A lower bound worked in full for cyclic N₃H₃ with N1–N2 and N2–N3 at 1.7 Å, (4e, 4o)

The model geometry is Cs, with these bond lengths in Å: N1–N2, N2–N3 1.43; N1–N3 1.43; N1–H1, N3–H3 1.02; N2–H2 1.02. Angles: H2–N2–N1 106°, H1–N1–N2 105°. Dihedrals: N3–N2–N1–H1 −105°, H2–N2–N1–N3 about −100°. From there N1–N2 and N2–N3 are set to 1.7 Å, with the other exactly given coordinates fixed. H is the Coulomb Hamiltonian of 4 electrons in the 4 natural orbitals of a ¹A′ CASSCF/cc-pVDZ solution, with 10 inner orbitals (7 a′, 3 a″) kept full.

Orbitals (Cs labels; main atomic weights):
1 (a′): σ(N1–N2, N2–N3); N1/N3 2p 56%, N2 2p 42%
2 (a″): σ(N1–N2, N2–N3); N2 2p 58%, N1/N3 2p 41%
3 (a″): σ*(N1–N2, N2–N3); N1/N3 2p 57%, N2 2p 40%
4 (a′): σ*(N1–N2, N2–N3); N2 2p 51%, N1/N3 2p 38%

With E_pq = Σ_σ a†_pσ a_qσ, and leaving out the constant energy of the nuclei and inner orbitals, H = Σ h_pq E_pq + ½ Σ (pq|rs)(E_pq E_rs − δ_qr E_ps). The integrals below, rounded to whole millihartrees (mEh), define this finite model, whose lower bounds say nothing about the continuum. Those not related to them by permutation symmetry are zero.
h₁₁ = −1877, h₂₂ = −1741, h₃₃ = −1439, h₄₄ = −1538, h₁₄ = −161, h₂₃ = 152
(11|11) = 481, (22|22) = 479, (33|33) = 507, (44|44) = 589, (11|22) = 448, (11|33) = 467, (11|44) = 511, (22|33) = 479, (22|44) = 494, (33|44) = 511
(12|12) = 63, (13|13) = 70, (14|14) = 147, (23|23) = 157, (24|24) = 43, (34|34) = 82
(11|14) = 30, (11|23) = −9, (12|13) = 50, (12|24) = −23, (12|34) = −67, (13|24) = −48, (13|34) = −60, (14|22) = 59, (14|23) = −132, (14|33) = 25, (14|44) = 89, (22|23) = −73, (23|33) = −40, (23|44) = −60, (24|34) = 29

Enclose its lowest singlet energy E by a trial state and a certificate short enough to check.

Energy bounds are rounded outwards (lower ones down, upper ones up), and floors on eigenvalues and the certificate's constant are rounded down. Gaps come from the printed energies.

The determinant Φ with occupations |2200⟩ has E₀ = 2h₁₁ + 2h₂₂ + (11|11) + (22|22) + 4(11|22) − 2(12|12) = −4610. These orthogonal functions have its spin:
E₃₂E₄₁Φ, with squared norm 4 and coupling to Φ −2(13|24) + 4(14|23) = −432
E₃₂²Φ/2, with coupling to Φ (23|23) = 157, lies −2h₂₂ + 2h₃₃ − (22|22) + (33|33) − 4(11|22) + 4(11|33) + 2(12|12) − 2(13|13) = 694 above it
E₄₁²Φ/2, with coupling to Φ (14|14) = 147
E₃₁²Φ/2, with coupling to Φ (13|13) = 70
E₃₁²E₄₂²Φ/4, with coupling to Φ 0
On Φ and these, H − E₀ has the lower triangle [0; −432, 4400; 157, −394, 694; 147, −394, 0, 1010; 70, 230, 63, 82, 838; 0, −432, 147, 157, 43, 1632]. The coefficients 1, 0.08, −0.17, −0.11, −0.08, 0.05 give E ≤ −4610 − 86.3212/1.0755 ≤ −4690.26. Full CI, which is numerically exact, gives E ≤ −4709.357, so the correlation energy E₀ − E is 99.357 mEh.

On 4 electrons, H is a sum over pairs of K = (h + h′)/3 + v, where h and h′ act on the pair's two electrons and v is their repulsion. A singlet has on average 3 singlet and 3 triplet pairs. Each costs at least K's lowest eigenvalue for its spin (the D condition). The normalized pair 11 has 2×(−1877)/3 + 481 = −770.3, and 12 has (−1877 − 1741)/3 + 448 ± 63. Here are K's blocks, as rounded lower triangles, each with a floor on its eigenvalues that was proved by exact elimination.
Singlet 11, 14, 22, 23, 33, 44: [−770.3; −33.5, −480.3; 63.0, −32.5, −681.7; 70.7, −115.0, −31.6, −424.0; 70.0, −84.9, 157.0, 15.1, −452.3; 147.0, 50.0, 43.0, 41.0, 82.0, −436.3] ≥ −849.2
Singlet 12, 13, 24, 34: [−695.0; 91.7, −568.3; −17.7, −199.0, −556.0; −180.0, −88.7, 19.7, −399.3] ≥ −806.2
Triplet 12, 13, 24, 34: [−821.0; −8.3, −708.3; −28.3, 65.0, −642.0; 84.0, −31.3, −38.3, −563.3] ≥ −847.6
Triplet 14, 23: [−774.3; −19.0, −738.0] ≥ −782.5
So E ≥ −3×849.2 − 3×847.6 = −5090.4, a gap of 384% of the correlation energy.

Holes give the Q condition. The full shell has the Fock elements F₁₁ = −1877 + 481 + 2×448 − 63 + 2×467 − 70 + 2×511 − 147 = 1176, F₂₂ = −1741 + 479 + 2×448 − 63 + 2×479 − 157 + 2×494 − 43 = 1317, F₃₃ = −1439 + 507 + 2×467 − 70 + 2×479 − 157 + 2×511 − 82 = 1673, F₄₄ = −1538 + 589 + 2×511 − 147 + 2×494 − 43 + 2×511 − 82 = 1811, F₁₄ = 209 and F₂₃ = −178, and the energy tr(h + F) = −618. Its 4 holes have −F for h and the same repulsion, and form 3 singlet and 3 triplet pairs.
Singlet 11, 14, 22, 23, 33, 44: [−303.0; −56.1, −337.7; 63.0, −32.5, −399.0; 70.7, −115.0, −19.3, −360.7; 70.0, −84.9, 157.0, 27.3, −608.3; 147.0, 27.3, 43.0, 41.0, 82.0, −618.3] ≥ −742.9
Singlet 12, 13, 24, 34: [−320.0; 100.3, −412.7; −33.7, −199.0, −505.7; −180.0, −104.7, 28.3, −568.3] ≥ −691.5
Triplet 12, 13, 24, 34: [−446.0; 0.3, −552.7; −12.3, 65.0, −591.7; 84.0, −15.3, −29.7, −732.3] ≥ −759.2
Triplet 14, 23: [−631.7; −19.0, −674.7] ≥ −681.9
So E ≥ −618 − 3×742.9 − 3×759.2 = −5124.3, a gap of 418%.

Subtracting squares first does better. Let γ_pq = ⟨E_pq⟩ and Γ_pq,rs = Σ_στ ⟨a†_pσ a†_qτ a_sτ a_rσ⟩ = Γ_qp,sr = Γ_rs,pq in a real state, so that ⟨H⟩ = Σ h_pq γ_pq + ½ Σ (pr|qs) Γ_pq,rs. ‖B‖² is ⟨B†B⟩ summed over any spin components, P†_pq = a†_p↑a†_q↓ + a†_q↑a†_p↓ (one term if p = q), and T†_pq creates a normalized triplet pair.
s₁ = ‖P†₁₂ + 0.86P†₁₃ − 0.24P†₃₄ − 0.19P†₂₄‖² = 3.6666 − 1.7396γ₁₁ − 1.0361γ₂₂ − 0.7972γ₃₃ − 0.0937γ₄₄ + 0.7928γ₁₄ − 1.8112γ₂₃ + Γ₁₂,₁₂ + Γ₁₂,₂₁ + 0.7396Γ₁₃,₁₃ + 0.7396Γ₁₃,₃₁ + 0.0361Γ₂₄,₂₄ + 0.0361Γ₂₄,₄₂ + 0.0576Γ₃₄,₃₄ + 0.0576Γ₃₄,₄₃ + 1.72Γ₁₂,₁₃ − 0.38Γ₁₂,₂₄ + 1.72Γ₁₂,₃₁ − 0.48Γ₁₂,₃₄ − 0.38Γ₁₂,₄₂ − 0.48Γ₁₂,₄₃ − 0.3268Γ₁₃,₂₄ − 0.4128Γ₁₃,₃₄ − 0.3268Γ₁₃,₄₂ − 0.4128Γ₁₃,₄₃ + 0.0912Γ₂₄,₃₄ + 0.0912Γ₂₄,₄₃
s₂ = ‖E₂₃ − 0.85E₁₄ + 0.32E₃₂ − 0.32E₄₁‖² = 0.1024γ₁₁ + 0.1024γ₂₂ + γ₃₃ + 0.7225γ₄₄ + 0.8249Γ₁₄,₄₁ + 1.1024Γ₂₃,₃₂ + 0.544Γ₁₁,₄₄ − 1.184Γ₁₂,₄₃ − 1.9048Γ₁₃,₄₂ + 0.64Γ₂₂,₃₃
s₃ = ‖P†₂₂ + 0.86P†₁₁ + 0.26P†₃₃ + 0.2P†₄₄‖² = 1.8472 − 0.7396γ₁₁ − γ₂₂ − 0.0676γ₃₃ − 0.04γ₄₄ + 0.3698Γ₁₁,₁₁ + 0.5Γ₂₂,₂₂ + 0.0338Γ₃₃,₃₃ + 0.02Γ₄₄,₄₄ + 0.86Γ₁₁,₂₂ + 0.2236Γ₁₁,₃₃ + 0.172Γ₁₁,₄₄ + 0.26Γ₂₂,₃₃ + 0.2Γ₂₂,₄₄ + 0.052Γ₃₃,₄₄
s₄ = ‖T†₁₃ − 0.58T†₂₄ + 0.17T†₁₂‖² = 4.0959 − 1.54335γ₁₁ − 0.54795γ₂₂ − 1.5γ₃₃ − 0.5046γ₄₄ − 0.2958γ₁₄ − 0.51γ₂₃ + 0.01445Γ₁₂,₁₂ − 0.01445Γ₁₂,₂₁ + 0.5Γ₁₃,₁₃ − 0.5Γ₁₃,₃₁ + 0.1682Γ₂₄,₂₄ − 0.1682Γ₂₄,₄₂ + 0.17Γ₁₂,₁₃ − 0.0986Γ₁₂,₂₄ − 0.17Γ₁₂,₃₁ + 0.0986Γ₁₂,₄₂ − 0.58Γ₁₃,₂₄ + 0.58Γ₁₃,₄₂
s₅ = ‖P†₁₁ + 0.39P†₂₃ − 0.33P†₁₄ + 0.17P†₄₄‖² = 1.5509 − 1.1089γ₁₁ − 0.1521γ₂₂ − 0.1521γ₃₃ − 0.1378γ₄₄ + 0.7722γ₁₄ + 0.5Γ₁₁,₁₁ + 0.1089Γ₁₄,₁₄ + 0.1089Γ₁₄,₄₁ + 0.1521Γ₂₃,₂₃ + 0.1521Γ₂₃,₃₂ + 0.01445Γ₄₄,₄₄ − 0.66Γ₁₁,₁₄ + 0.78Γ₁₁,₂₃ + 0.17Γ₁₁,₄₄ − 0.2574Γ₁₄,₂₃ − 0.2574Γ₁₄,₃₂ − 0.1122Γ₁₄,₄₄ + 0.1326Γ₂₃,₄₄
s₆ = ‖E₁₃ − 0.4E₄₃ + 0.09E₃₁‖² = 0.0081γ₁₁ + 1.16γ₃₃ + 1.0081Γ₁₃,₃₁ + 0.16Γ₃₄,₄₃ + 0.18Γ₁₁,₃₃ − 0.8Γ₁₃,₃₄ − 0.072Γ₁₄,₃₃
s₇ = ‖E₂₄ − 0.8E₁₃ − 0.13E₃₁ + 0.09E₄₂‖² = 0.0169γ₁₁ + 0.0081γ₂₂ + 0.64γ₃₃ + γ₄₄ + 0.6569Γ₁₃,₃₁ + 1.0081Γ₂₄,₄₂ + 0.208Γ₁₁,₃₃ − 0.404Γ₁₂,₃₄ − 1.6234Γ₁₄,₃₂ + 0.18Γ₂₂,₄₄
s₈ = ‖E₁₂ − 0.72E₂₄ − 0.66E₄₃‖² = γ₂₂ + 0.4356γ₃₃ + 0.5184γ₄₄ + Γ₁₂,₂₁ + 0.5184Γ₂₄,₄₂ + 0.4356Γ₃₄,₄₃ − 1.32Γ₁₃,₂₄ − 1.44Γ₁₄,₂₂ + 0.9504Γ₂₃,₄₄

In ⟨H⟩ − 63s₁ − 163.9s₂ − 65s₃ − 127s₄ − 111s₅ − 53.4s₆ − 65s₇ − 15.8s₈, these coefficients change:
constant: −3.6666×63 − 1.8472×65 − 4.0959×127 − 1.5509×111 ≥ −1043.4
γ₁₁: −1877 + 1.7396×63 − 0.1024×163.9 + 0.7396×65 + 1.54335×127 + 1.1089×111 − 0.0081×53.4 − 0.0169×65 ≈ −1418.55
γ₂₂: −1741 + 1.0361×63 − 0.1024×163.9 + 65 + 0.54795×127 + 0.1521×111 − 0.0081×65 − 15.8 ≈ −1557.36
γ₃₃: −1439 + 0.7972×63 − 163.9 + 0.0676×65 + 1.5×127 + 0.1521×111 − 1.16×53.4 − 0.64×65 − 0.4356×15.8 ≈ −1451.33
γ₄₄: −1538 + 0.0937×63 − 0.7225×163.9 + 0.04×65 + 0.5046×127 + 0.1378×111 − 65 − 0.5184×15.8 ≈ −1641.73
γ₁₄: −322 − 0.7928×63 + 0.2958×127 − 0.7722×111 ≈ −420.09
γ₂₃: 304 + 1.8112×63 + 0.51×127 ≈ 482.88
Γ₁₁,₁₁: 240.5 − 0.3698×65 − 0.5×111 ≈ 160.96
Γ₁₂,₁₂: 448 − 63 − 0.01445×127 ≈ 383.16
Γ₁₂,₂₁: 63 − 63 + 0.01445×127 − 15.8 ≈ −13.96
Γ₁₃,₁₃: 467 − 0.7396×63 − 0.5×127 ≈ 356.91
Γ₁₃,₃₁: 70 − 0.7396×63 + 0.5×127 − 1.0081×53.4 − 0.6569×65 ≈ −9.63
Γ₁₄,₁₄: 511 − 0.1089×111 ≈ 498.91
Γ₁₄,₄₁: 147 − 0.8249×163.9 − 0.1089×111 ≈ −0.29
Γ₂₂,₂₂: 239.5 − 0.5×65 = 207
Γ₂₃,₂₃: 479 − 0.1521×111 ≈ 462.12
Γ₂₃,₃₂: 157 − 1.1024×163.9 − 0.1521×111 ≈ −40.57
Γ₂₄,₂₄: 494 − 0.0361×63 − 0.1682×127 ≈ 470.36
Γ₂₄,₄₂: 43 − 0.0361×63 + 0.1682×127 − 1.0081×65 − 0.5184×15.8 ≈ −11.63
Γ₃₃,₃₃: 253.5 − 0.0338×65 ≈ 251.3
Γ₃₄,₃₄: 511 − 0.0576×63 ≈ 507.37
Γ₃₄,₄₃: 82 − 0.0576×63 − 0.16×53.4 − 0.4356×15.8 ≈ 62.94
Γ₄₄,₄₄: 294.5 − 0.02×65 − 0.01445×111 ≈ 291.6
Γ₁₁,₁₄: 60 + 0.66×111 = 133.26
Γ₁₁,₂₂: 63 − 0.86×65 = 7.1
Γ₁₁,₂₃: 100 − 0.78×111 = 13.42
Γ₁₁,₃₃: 70 − 0.2236×65 − 0.18×53.4 − 0.208×65 ≈ 32.33
Γ₁₁,₄₄: 147 − 0.544×163.9 − 0.172×65 − 0.17×111 ≈ 27.79
Γ₁₂,₁₃: −18 − 1.72×63 − 0.17×127 = −147.95
Γ₁₂,₂₄: −46 + 0.38×63 + 0.0986×127 ≈ −9.54
Γ₁₂,₃₁: 100 − 1.72×63 + 0.17×127 = 13.23
Γ₁₂,₃₄: −96 + 0.48×63 + 0.404×65 = −39.5
Γ₁₂,₄₂: 118 + 0.38×63 − 0.0986×127 ≈ 129.42
Γ₁₂,₄₃: −264 + 0.48×63 + 1.184×163.9 ≈ −39.7
Γ₁₃,₂₄: −134 + 0.3268×63 + 0.58×127 + 1.32×15.8 ≈ −18.9
Γ₁₃,₃₄: −120 + 0.4128×63 + 0.8×53.4 ≈ −51.27
Γ₁₃,₄₂: −264 + 0.3268×63 + 1.9048×163.9 − 0.58×127 ≈ −4.87
Γ₁₃,₄₃: 50 + 0.4128×63 ≈ 76.01
Γ₁₄,₂₂: −46 + 1.44×15.8 ≈ −23.25
Γ₁₄,₂₃: −134 + 0.2574×111 ≈ −105.43
Γ₁₄,₃₂: −96 + 0.2574×111 + 1.6234×65 ≈ 38.09
Γ₁₄,₃₃: −120 + 0.072×53.4 ≈ −116.16
Γ₁₄,₄₄: 178 + 0.1122×111 ≈ 190.45
Γ₂₂,₃₃: 157 − 0.64×163.9 − 0.26×65 ≈ 35.2
Γ₂₂,₄₄: 43 − 0.2×65 − 0.18×65 = 18.3
Γ₂₃,₄₄: 58 − 0.1326×111 − 0.9504×15.8 ≈ 28.27
Γ₂₄,₃₄: −120 − 0.0912×63 ≈ −125.75
Γ₂₄,₄₃: 58 − 0.0912×63 ≈ 52.25
Γ₃₃,₄₄: 82 − 0.052×65 = 78.62
Sharing each, unrounded, among its equal moments gives new integrals, and a new K.
Singlet 11, 14, 22, 23, 33, 44: [−623.78; −4.79, −521.47; 7.10, −16.44, −624.24; 9.49, −33.67, 10.58, −581.35; 32.33, −82.13, 35.20, 57.25, −464.94; 27.79, 35.65, 18.30, 19.99, 78.62, −511.29] ≥ −631.94
Singlet 12, 13, 24, 34: [−622.77; 13.12, −609.35; −10.08, −11.89, −607.63; −39.60, −57.65, 43.73, −460.70] ≥ −631.95
Triplet 12, 13, 24, 34: [−594.84; −0.11, −590.09; 0.54, −7.01, −584.37; 0.10, 6.38, −8.52, −586.59] ≥ −595.07
Triplet 14, 23: [−520.89; −71.76, −500.21] ≥ −583.06
So E ≥ −1043.4 − 3×631.95 − 3×595.07 = −4724.46, a gap of 15%, and with the short trial state −4724.46 ≤ E ≤ −4690.26.

What each square buys, with the weights optimized afresh each time:
square | E ≥ with those up to it | E ≥ with all but it
s₁ | −5009 | −4844.2
s₂ | −4893.1 | −4948
s₃ | −4839.7 | −4824.2
s₄ | −4805.1 | −4789.8
s₅ | −4790.5 | −4799.5
s₆ | −4757.1 | −4775.8
s₇ | −4739.7 | −4757.1
s₈ | −4723.9 | −4739.7

A semidefinite program over all squares of aa, a†a† and a†a (DQG) certifies −4713.25 (a gap of 3.9%, in 0.06 s). Adding T1 and T2′, the sums of two squares of cubic operators whose three-electron terms cancel, gives −4709.686 (a gap of 0.33%, in 0.2 s).